The order of the low levels of Li₂H₂⁶⁺ (R × 3R/2 rectangle, R = 1.25 bohr)

Two electrons move in the continuum around fixed nuclei: Li(1), Li(2), H(1) and H(2) go round a rectangle, whose side Li(1)–Li(2) is R and whose side Li(2)–H(1) is 3R/2, where R = 1.25. In atomic units Ĥ = h₁ + h₂ + 1/r₁₂, with h = −∇²/2 − 3/r_Li(1) − 3/r_Li(2) − 1/r_H(1) − 1/r_H(2). Energies omit the nuclear repulsion, 1/1.25 + 9/1.25 + 2·3/1.875 + 2·3/2.253 ≈ 13.863. The point group is C2v, with Li(1) at (0, −0.63, −0.47), Li(2) at (0, 0.63, −0.47), H(1) at (0, 0.63, 1.41) and H(2) at (0, −0.63, 1.41). Levels are numbered 1¹A₁, 2¹A₁, … in each sector. How much of their order can be proved?

Bounds are rounded outwards (lower ones down, upper ones up). Gaps come from the printed numbers.

The states of h below −2.72 are counted by the eigenvalues above 1 of its Birman–Schwinger kernel. Expanding that in 1540 Sturmians, with a bound on the rest, shows that eigenvalue number 12 is at most 0.956, so there are only 11: 5×a₁ + 3×b₂ + 2×b₁ + a₂. Gaussian orbitals |i⟩ approximate those, and 4×a₁ + b₁ + 2×b₂ + a₂ more allow for correlation. Bounds on their residuals prove h ≥ Σ eᵢ|i⟩⟨i| − 2.72(1 − P), where P projects on all 19. These are the main ones used below, with their radius about the centre of charge, their mean inverse distance from each kind of centre (which shows where they sit) and their e:

orbital | √⟨r²⟩ | ⟨1/r_Li(1)⟩ | ⟨1/r_H(1)⟩ | e
1a₁ | 0.872 | 1.89 | 0.50 | −8.374
1b₂ | 0.966 | 2.03 | 0.49 | −7.266
2a₁ | 1.29 | 0.77 | 0.93 | −4.683
1b₁ | 1.30 | 0.89 | 0.49 | −4.187
3a₁ | 1.7 | 0.78 | 0.61 | −3.673
2b₂ | 1.7 | 0.67 | 0.83 | −3.482

Without repulsion a configuration has its bare energy, the sum of its e. A state with an electron outside P is only known to lie above −8.374 − 2.72 = −11.094, a ceiling on every bound from these orbitals. Bazley's projection restores part of the repulsion: by Cauchy–Schwarz, 1/r₁₂ is at least the operator that is (Q r₁₂ Q)⁻¹ on a set Q of configurations and 0 elsewhere, so that replacement lowers every level. Here Q holds all 361 products, and the true Ĥ in the same space gives upper bounds (12 s). Each gap is relative to the level's distance below the one-electron ion at −8.374.

level | leading configuration (uncertified) | its bare energy | lower | upper | gap
1¹A₁ | (1a₁)² 94% | −8.374 − 8.374 = −16.748 | −15.555 | −15.495 | 0.84%
1³B₂ | 1a₁ 1b₂ over 99% | −8.374 − 7.266 = −15.640 | −14.840 | −14.826 | 0.22%
1¹B₂ | 1a₁ 1b₂ 97% | −8.374 − 7.266 = −15.640 | −14.018 | −13.826 | 3.5%
2¹A₁ | (1b₂)² 91% | −7.266 − 7.266 = −14.532 | −13.263 | −13.121 | 3.0%
1³A₁ | 1a₁ 2a₁ 98% | −8.374 − 4.683 = −13.057 | −12.397 | −12.381 | 0.40%
3¹A₁ | 1a₁ 2a₁ 94% | −8.374 − 4.683 = −13.057 | −12.332 | −12.294 | 0.97%
1³B₁ | 1a₁ 1b₁ 99% | −8.374 − 4.187 = −12.561 | −11.803 | −11.777 | 0.76%
1¹B₁ | 1a₁ 1b₁ 97% | −8.374 − 4.187 = −12.561 | −11.706 | −11.649 | 1.7%
2³A₁ | 1a₁ 3a₁ 97% | −8.374 − 3.673 = −12.047 | −11.387 | −11.360 | 0.90%
2¹B₂ | 1b₂ 2a₁ 52% | −7.266 − 4.683 = −11.949 | −11.372 | −11.358 | 0.47%
2³B₂ | 1b₂ 2a₁ 54% | −7.266 − 4.683 = −11.949 | −11.352 | −11.335 | 0.57%
4¹A₁ | 1a₁ 3a₁ 94% | −8.374 − 3.673 = −12.047 | −11.310 | −11.250 | 2.1%
3³B₂ | 1a₁ 2b₂ 55% | −8.374 − 3.482 = −11.856 | −11.230 | −11.203 | 0.95%

The same calculation puts every other level at −11.160 or above, so exactly 7·1 + 6·3 = 25 states lie lower, counting each level's spin and spatial degeneracy. The proved order is 1¹A₁ < 1³B₂ < 1¹B₂ < 2¹A₁ < 1³A₁ < 3¹A₁ < 1³B₁ < 1¹B₁ < {2³A₁, 2¹B₂} < 2³B₂ < 4¹A₁ < 3³B₂, with overlapping enclosures in braces. Repulsion puts 2³B₂ below 4¹A₁, although 1b₂ 2a₁ starts 0.098 above 1a₁ 3a₁.

Separate Temple–Lehmann bounds with correlated Gaussians narrow 1¹A₁ to [−15.4998357, −15.4998205], 1³B₂ to [−14.8273265, −14.8272947] and 1¹B₂ to [−13.8445147, −13.8444906].

Where one configuration makes up at least half of both a triplet and a singlet of the same symmetry, the best of these enclosures test Hund's rule. The means are those of the pure configuration in each spin:

configuration | levels | ⟨r₁₂⟩ | ⟨1/r₁₂⟩ | singlet − triplet | lower level
1a₁ 1b₂ | 1³B₂, 1¹B₂ | 1.34, 0.702 | 0.824, 1.94 | [0.9827800, 0.9828359] | triplet
1a₁ 2a₁ | 1³A₁, 3¹A₁ | 1.64, 1.55 | 0.706, 0.825 | [0.049, 0.103] | triplet
1a₁ 1b₁ | 1³B₁, 1¹B₁ | 1.44, 1.30 | 0.810, 0.982 | [0.071, 0.154] | triplet
1a₁ 3a₁ | 2³A₁, 4¹A₁ | 1.72, 1.65 | 0.695, 0.820 | [0.050, 0.137] | triplet
1b₂ 2a₁ | 2³B₂, 2¹B₂ | 1.66, 1.64 | 0.703, 0.765 | [−0.037, −0.006] | singlet